Choosing moments to bound the energy of a pentagonal bipyramid in the Hubbard model

The seven sites have one orbital each, and the 15 bonds are 1–2–3–4–5–6, 1–5, 1–6, 1–7, 2–6, 2–7, 3–6, 3–7, 4–6, 4–7 and 5–7. The Hamiltonian is H = −t Σ hᵢⱼ + Σ εᵢnᵢ + U Σ nᵢ↑nᵢ↓, where hᵢⱼ = Σσ (c†ᵢσ cⱼσ + h.c.) hops along a bond. Here t = 1 and U = 12, so energies are in units of t. The site energy εᵢ is 2 on sites 1, 2, 3, 4 and 5, and 0 elsewhere.

E₀ is the lowest energy of this finite lattice model with seven electrons. Which of 10 families of constraints raise a lower bound on it most cheaply?

Bounds are rounded outwards (lower ones down, upper ones up), and in the table of candidates, shares between 1.5% and 2% are rounded down. Unless stated otherwise, gaps and percentages come from the printed numbers.

The one-electron levels are −3.162, 0, 1.382 (twice), 3.162 and 3.618 (twice), so seven free electrons leave an open shell, with three in the two orbitals at 1.382, at a total of −2.18. With the interaction, the best determinant found gives E₀ ≤ 8.327, and a Lanczos vector of spin 1/2 over 1225 determinants gives E₀ ≤ 7.889. Their difference, 0.438, serves as the correlation energy.

A ground state chosen with total Sᶻ = ½ makes the matrix ⟨A†B⟩ positive semidefinite for A, B in any list of operators, and has ⟨A†(Σnᵢ − 7)⟩ = ⟨A†(Sᶻ − ½)⟩ = 0, so the least ⟨H⟩ under these conditions is a lower bound. The first list has 1, cᵢσ, nᵢ, nᵢ↑nᵢ↓, cᵢ↑cᵢ↓, the spins Sᵢ and their adjoints. Averaging over the 20 permutations of the sites that preserve H leaves 49 unknown moments, and the bound is −0.946. No state has the optimal moments found. They make site 1 empty, single and double with probabilities p₀ = 0.000, p₁ = 1.000 and p₂ = 0.000, for which Cauchy–Schwarz limits √(⟨h₁₂⟩² + ⟨h₁₅⟩² + ⟨h₁₆⟩² + ⟨h₁₇⟩²) to √(8p₁)(√p₀ + √p₂) = 0.00, yet they have √(0.953² + 0.953² + 0.618² + 0.618²) = 1.61.

At site 1 the equations of motion are
  [c₁↑, H] = 2c₁↑ − c₂↑ − c₅↑ − c₆↑ − c₇↑ + 12n₁↓c₁↑,
  [n₁↓c₁↑, H] = 14n₁↓c₁↑ − (n₁↓c₂↑ − S⁻₁c₂↓ + c†₂↓c₁↑c₁↓) − (n₁↓c₅↑ − S⁻₁c₅↓ + c†₅↓c₁↑c₁↓) − (n₁↓c₆↑ − S⁻₁c₆↓ + c†₆↓c₁↑c₁↓) − (n₁↓c₇↑ − S⁻₁c₇↓ + c†₇↓c₁↑c₁↓).
They suggest some of these 10 candidates, each taken together with adjoints, spin-rotated images and i ↔ j:
- Hubbard operators: nᵢ↓cᵢ↑ on the 7 sites
- bond hops: c†ᵢσ cⱼσ′ on the 15 bonds
- bond pairs: cᵢσ cⱼσ′ on the 15 bonds
- spin-dressed electrons: Sᶻᵢcⱼ↑ + S⁻ᵢcⱼ↓ on the 15 bonds
- pair-dressed holes: c†ⱼ↓cᵢ↑cᵢ↓ on the 15 bonds
- electron triples: cᵢ↑cᵢ↓cⱼ↑ on the 15 bonds
- exchange operators: Sᵢ·Sⱼ on the 15 bonds
- distant spin dressings: Sᶻᵢcₖ↑ + S⁻ᵢcₖ↓ on the 6 pairs i, k two bonds apart
- two-site density matrices: ρ ⪰ 0 on the 15 bonds
- three-site density matrices: ρ ⪰ 0 on the 30 connected triples

Each round tries every candidate left. The table gives the share of the remaining gap that it closes, and in brackets the moments that it adds. Of those that close at least 2% and a third of the round's largest share, the best per added moment is kept. A row ends when its family is kept. We stop after six rounds. Figures for sets whose bounds aren't printed use unrounded values.

candidate | round 1 | round 2 | round 3 | round 4 | round 5 | round 6
Hubbard operators | 81% (18) | 64% (8)
bond hops | 77% (108) | 56% (102) | 6% (102) | 1% (78) | 1% (68) | 3% (52)
bond pairs | 65% (65) | 39% (59) | 0% (59) | 0% (48) | 0% (48) | 3% (29)
spin-dressed electrons | 0% (94) | 16% (84) | 66% (101)
pair-dressed holes | 40% (80) | 1.7% (74) | 4% (94) | 7% (137) | 12% (148)
electron triples | 0% (89) | 7% (81) | 0% (81) | 1.5% (71) | 1% (71) | 7% (18)
exchange operators | 0% (26) | 1% (26) | <0.1% (26) | 0% (22) | 1% (14) | 2% (14)
distant spin dressings | 0% (33) | 17% (33) | 17% (35) | 57% (65)
two-site density matrices | 48% (10)
three-site density matrices | 76% (402) | 53% (392) | 45% (384) | 38% (317) | 15% (296) | 20% (237)

round | added | moments | largest block | seconds for the kept set | E₀ ≥ | gap/correlation energy
1 | two-site density matrices | 59 | 11 | 0.08 | 3.338 | 1039%
2 | Hubbard operators | 67 | 11 | 0.08 | 6.243 | 376%
3 | spin-dressed electrons | 168 | 19 | 0.2 | 7.329 | 128%
4 | distant spin dressings | 233 | 25 | 0.3 | 7.648 | 55%
5 | pair-dressed holes | 381 | 36 | 0.7 | 7.678 | 48%
6 | electron triples | 399 | 36 | 0.6 | 7.693 | 45%

The distant spin dressings work together with the two-site density matrices: they raise the bound by under 0.001 in round 1, but by 0.759 in round 2. Once the Hubbard operators are in, the gain from bond hops falls from 2.567 to 0.095. Leaving one family out of the final set multiplies its gap by 1.00 (two-site density matrices), 8.5 (Hubbard operators), 5.1 (spin-dressed electrons), 2.5 (distant spin dressings), 1.22 (pair-dressed holes) and 1.08 (electron triples).

Here are some uncertified moments of the optima found, beside the symmetry-averaged trial state's. Some spin correlations are left out.

moment | round 1 | round 2 | round 6 | trial state
⟨n₁⟩ | 0.989 | 0.990 | 0.991 | 0.992
⟨n₆⟩ | 1.026 | 1.026 | 1.023 | 1.020
⟨n₁↑n₁↓⟩ | 0.041 | 0.029 | 0.023 | 0.019
⟨n₆↑n₆↓⟩ | 0.058 | 0.049 | 0.040 | 0.031
⟨h₁₂⟩ | 0.819 | 0.472 | 0.369 | 0.367
⟨h₁₆⟩ | 0.632 | 0.421 | 0.270 | 0.212
⟨S₁·S₂⟩ | – | – | −0.262 | −0.348
⟨S₁·S₆⟩ | – | – | −0.117 | −0.093

The mean occupations per one-electron orbital, each rounded on its own, are:

level | round 1 | round 2 | round 6 | trial state
−3.162 | 2.000 | 1.770 | 1.553 | 1.521
0.000 | 1.063 | 1.126 | 1.060 | 1.000
1.382 | 1.888 | 1.281 | 1.181 | 1.128
3.162 | 0.0001 | 0.438 | 0.699 | 0.850
3.618 | 0.080 | 0.552 | 0.663 | 0.687

With the multipliers checked in interval arithmetic, the families kept give 7.693 ≤ E₀ ≤ 7.889. For other values of U, here is the bracket with the first list and Hubbard operators, and the share of it that one more family closes.

U | −8 | −2 | 1 | 2 | 4 | 8 | 16
E₀ ≤ | −21.968 | −6.272 | −0.390 | 1.222 | 3.899 | 6.950 | 8.374
E₀ ≥ | −23.246 | −6.749 | −0.519 | 0.818 | 2.861 | 5.017 | 6.977
bond hops | 19% | 9% | 0% | 0.3% | 0% | 4% | 5%
bond pairs | 0% | 0% | 0% | 0% | 0% | 0% | 0%
spin-dressed electrons | 18% | 14% | 33% | 41% | 46% | 54% | 74%
pair-dressed holes | 21% | 13% | 11% | 8% | 3% | 2% | 2%
electron triples | 0% | 0% | 0% | 0% | 0% | 0% | 0%
exchange operators | 0% | 0% | 0% | 0% | 0% | 0% | 0%
distant spin dressings | 12% | 19% | 45% | 48% | 40% | 21% | 11%
two-site density matrices | 10% | 0% | 0.4% | 0.4% | 0% | 0% | 4%
three-site density matrices | 63% | 39% | 28% | 38% | 32% | 37% | 50%